Density-matrix bounds for singlet HAlC as the Al–C bond stretches, (8e, 9o)

The model geometry, chosen for the singlet, is linear, with these bond lengths in Å: Al–C 1.92; Al–H 1.59. From there Al–C is set to r = 1.6, 1.92, 2.3, 2.8, 3.3, 3.8 and 4.8 Å, the pieces moving rigidly. At each point H is the Coulomb Hamiltonian of 8 electrons in the 9 natural orbitals of a ¹A₁ CASSCF/cc-pVDZ solution, with 6 inner orbitals (4 a₁, 1 b₁, 1 b₂) kept full. This finite model is defined by its integrals in double precision, and its lower bounds say nothing about the continuum.

Orbitals at 1.92 Å (C2v labels; main atomic weights; outer means beyond the valence shells):
1 (a₁): σ(Al–H); H 1s 48%, Al 3s 37%
2 (a₁): σ(Al–C); C 2s 67%, Al 3p 23%
3 (a₁): mixed σ; C 2p 61%, C 2s 18%
4 (b₁): π(Al–C); C 2p 62%, Al 3p 37%
5 (b₁): π*(Al–C); Al 3p 59%, C 2p 38%
6 (b₂): C 2pπ
7 (a₁): σ*(Al–C, Al–H); Al 3s 47%, C 2p 29%
8 (a₁): σ*(Al–C, Al–H); Al 3p 53%, H 1s 26%
9 (b₂): outer π

E(r) is H's lowest singlet eigenvalue, in millihartree (mEh) from −280.110 hartree. The correlation energy will mean its depth below the restricted Hartree–Fock solution of H that is reached from Φ, the closed-shell determinant of these orbitals with most weight in that state. How do the lower bounds hold up along this path, and do MP2 or coupled cluster fall below them?

Energy bounds are rounded outwards (lower ones down, upper ones up), and MP2, CCSD and CCSD(T) energies towards E. The bounds' gaps, and the percentages that follow, come from the printed numbers.

⟨H⟩ is linear in the one- and two-electron density matrices (the moments), so its minimum under conditions that every state obeys is a lower bound, here certified in interval arithmetic. The minimizing moments are called the optimum. With annihilators a, occupations n = a†a and their total N, ⟨B†B⟩ ≥ 0 for any linear combination B of monomials aa (D), a†a† (Q) or a†a (G). For aaa (T1) or a†aa (T2), the three-electron terms cancel in ⟨B†B + BB†⟩ ≥ 0. The moments are spin-invariant, and obey the sum rules ⟨X(N − 8)⟩ = ⟨XS_z⟩ = 0 for X = 1 or a†a.

Full CI gives the trial state Ψ (¹A₁), which is numerically exact, so the gaps below are the lower bounds' own slack.
r | natural occupations | weight of Φ | correlation energy | E ≤
1.6 Å | 1.98 1.96 1.93 1.74 0.25 0.06 0.05 0.02 0.01 | 0.82 | 106 | −55.254
1.92 Å | 1.97 1.95 1.90 1.89 0.10 0.08 0.07 0.02 0.01 | 0.87 | 117 | −117.675
2.3 Å | 1.97 1.95 1.87 1.82 0.17 0.12 0.06 0.02 0.01 | 0.82 | 131 | −100.41
2.8 Å | 1.97 1.95 1.74 1.64 0.35 0.27 0.05 0.02 0.00 | 0.70 | 116 | −58.35
3.3 Å | 1.97 1.95 1.48 1.35 0.64 0.53 0.05 0.02 0.00 | 0.48 | 98.3 | −34.30
3.8 Å | 1.97 1.95 1.25 1.13 0.86 0.75 0.05 0.02 0.00 | 0.31 | 93.9 | −26.655
4.8 Å | 1.97 1.95 1.07 1.02 0.98 0.93 0.05 0.02 0.00 | 0.21 | 93.7 | −24.163

Lower bounds, with each gap as a share of the correlation energy:
r | DQ | DQG | DQG+T1 | DQG+T1+T2
1.6 Å | −1176 (1057%) | −87.2 (30%) | −72.31 (16%) | −56.542 (1.2%)
1.92 Å | −1558 (1231%) | −147.4 (25%) | −133.88 (14%) | −119.126 (1.2%)
2.3 Å | −1864 (1346%) | −132.0 (24%) | −118.04 (13%) | −102.59 (1.7%)
2.8 Å | −2141 (1795%) | −87.1 (25%) | −73.26 (13%) | −61.28 (2.5%)
3.3 Å | −2339 (2345%) | −59.0 (25%) | −47.34 (13%) | −36.32 (2.1%)
3.8 Å | −2496 (2630%) | −45.52 (20%) | −37.17 (11%) | −27.700 (1.1%)
4.8 Å | −2732 (2890%) | −39.04 (16%) | −32.46 (8.9%) | −24.417 (0.27%)
mean seconds | 0.1 | 0.2 | 0.5 | 4.0

Next is the DQG optimum, uncertified. An eigenvalue is the least value of a condition's mean square over B with coefficients of norm 1 (– if above −10⁻⁵). At every point another singlet is so close that the optimum may resemble a mixture of states.
r | DQG gap | largest difference from Ψ's occupations | T1 eigenvalue | T2 eigenvalue | gap closed by T1
1.6 Å | 31.946 | 0.37 | −0.022 | −0.035 | 47%
1.92 Å | 29.725 | 0.21 | −0.030 | −0.037 | 45%
2.3 Å | 31.59 | 0.23 | −0.029 | −0.037 | 44%
2.8 Å | 28.75 | 0.23 | −0.059 | −0.063 | 48%
3.3 Å | 24.7 | 0.27 | −0.084 | −0.091 | 47%
3.8 Å | 18.865 | 0.30 | −0.063 | −0.087 | 44%
4.8 Å | 14.877 | 0.38 | −0.026 | −0.046 | 44%

At 1.6 Å, where the DQG gap is largest in mEh, Ψ has the leading weights |222200000⟩ 0.815, |222020000⟩ 0.102, |220202000⟩ 0.016 (digits are occupations of that point's natural orbitals, in order). The DQG optimum violates T1, for example on orbitals 3 [π(Al–C)], 5 [C 2pπ] and 6 [π*(Al–C)]. For B = a₆↑a₅↑a₃↑ (braces are anticommutators), {B†, B} = n₃↑n₅↑n₆↑ + (1−n₃↑)(1−n₅↑)(1−n₆↑) = 1 − n₃↑ − n₅↑ − n₆↑ + n₃↑n₅↑ + n₃↑n₆↑ + n₅↑n₆↑ has the mean 0.002 in Ψ, but −0.009 in that optimum. Alone, this inequality gives E ≥ −86.9, closing 0.9% of the gap.

That optimum also violates T2, for example on orbitals 3 [π(Al–C)], 6 [π*(Al–C)] and 7 [σ*(Al–C, Al–H)]. For B = a†₇↓a₆↑a₃↑, {B†, B} = n₃↑n₆↑(1−n₇↓) + (1−n₃↑)(1−n₆↑)n₇↓ = n₇↓ + n₃↑n₆↑ − n₃↑n₇↓ − n₆↑n₇↓ has the mean 0.003 in Ψ, but −0.007 in that optimum. Alone, this inequality gives E ≥ −87.0, closing 0.6% of the gap.

At 1.92 Å, Ψ has the leading weights |222200000⟩ 0.868, |222020000⟩ 0.030, |221110100⟩ 0.022. The DQG optimum violates T2, for example on orbitals 4 [π(Al–C)], 5 [π*(Al–C)] and 7 [σ*(Al–C, Al–H)]. For B = a†₇↓a₅↑a₄↑, {B†, B} = n₄↑n₅↑(1−n₇↓) + (1−n₄↑)(1−n₅↑)n₇↓ = n₇↓ + n₄↑n₅↑ − n₄↑n₇↓ − n₅↑n₇↓ has the mean 0.004 in Ψ, but −0.006 in that optimum. Alone, this inequality gains next to nothing.

That optimum also violates T1, for example on orbitals 4 [π(Al–C)], 5 [π*(Al–C)] and 6 [C 2pπ]. Take B₁ = a₆↓a₆↑a₅↑ and B₂ = a₅↑a₄↓a₄↑.
rounded mean of | Ψ | DQG
{B₁†, B₁} = n₅↑n₆↑n₆↓ + (1−n₅↑)(1−n₆↑)(1−n₆↓) = 1 − n₅↑ − n₆↑ − n₆↓ + n₅↑n₆↑ + n₅↑n₆↓ + n₆↑n₆↓ | 0.912 | 0.751
{B₂†, B₂} = n₄↑n₄↓n₅↑ + (1−n₄↑)(1−n₄↓)(1−n₅↑) | 0.006 | 0.007
{B₁†, B₂} = [n₅↑ + (1−n₅↑)]a†₆↑a†₆↓a₄↓a₄↑ = a†₆↑a†₆↓a₄↓a₄↑ | −0.044 | −0.107
In the last column the cross term's size exceeds the Cauchy–Schwarz limit √(0.751×0.007) = 0.073. For B = B₁ + 5B₂, ⟨B†B + BB†⟩ = 0.751 + 25×0.007 − 10×0.107 = −0.144, against 0.622 in Ψ. Alone, this 2×2 block gains next to nothing.

At 4.8 Å, Ψ has the leading weights |221111000⟩ 0.237, |222200000⟩ 0.205, |222020000⟩ 0.188. The DQG optimum violates T1, for example on orbitals 2 [C 2sσ], 4 [π(Al–C)], 5 [π*(Al–C)] and 7 [C 2pπ]. Take B₁ = a₇↓a₄↑a₂↑ and B₂ = a₇↑a₅↓a₂↑.
rounded mean of | Ψ | DQG
{B₁†, B₁} = n₂↑n₄↑n₇↓ + (1−n₂↑)(1−n₄↑)(1−n₇↓) = 1 − n₂↑ − n₄↑ − n₇↓ + n₂↑n₄↑ + n₂↑n₇↓ + n₄↑n₇↓ | 0.001 | 0.065
{B₂†, B₂} = n₂↑n₅↓n₇↑ + (1−n₂↑)(1−n₅↓)(1−n₇↑) | 0.001 | 0.056
{B₁†, B₂} = [n₂↑ + (1−n₂↑)]a†₄↑a†₇↓a₇↑a₅↓ = a†₄↑a†₇↓a₇↑a₅↓ | 0.000 | −0.071
In the last column the cross term's size exceeds the Cauchy–Schwarz limit √(0.065×0.056) = 0.060. For B = B₁ + B₂, ⟨B†B + BB†⟩ = 0.065 + 0.056 − 2×0.071 = −0.021, against 0.002 in Ψ. Alone, this 2×2 block gains next to nothing.

MP2, CCSD (iterated from the CISD amplitudes) and CCSD(T) are floating-point values for the same H, on the restricted Hartree–Fock solution that Φ relaxes to. A – means that the method was not run, the reference being too poor, or did not converge. A ? means that the printed bounds do not decide. Unmarked values lie above E.
r | HOMO–LUMO gap (hartree) | MP2 | CCSD | CCSD(T)
1.6 Å | 0.35 | −19.2 | −52.7 | −54.01
1.92 Å | 0.38 | −84.8 | −115.2 | −116.50
2.3 Å | 0.37 | −55.0 | −94.8 | −98.92
2.8 Å | 0.34 | 14.9 | −46.7 | −54.8
3.3 Å | 0.34 | 28.0 | −23.8 | −35.48 ?
3.8 Å | 0.33 | 31.9 | – | –
4.8 Å | 0.33 | 34.2 | −4.6 | −10.8
None of the values shown falls below a lower bound.

One point's lower bound and another's upper bound enclose E(4.8 Å) − E(1.92 Å), which the trial energies put at 93.512.
conditions | at least | at most | width over that
DQG | −39.04 − (−117.675) = 78.635 | −24.163 − (−147.4) = 123.237 | 48%
DQG+T1 | −32.46 − (−117.675) = 85.215 | −24.163 − (−133.88) = 109.717 | 26%
DQG+T1+T2 | −24.417 − (−117.675) = 93.258 | −24.163 − (−119.126) = 94.963 | 1.8%
DQG+T1+T2 proves that 1.92 Å is the lowest of these points in this orbital space, whereas DQG+T1 cannot rule out 2.3 Å.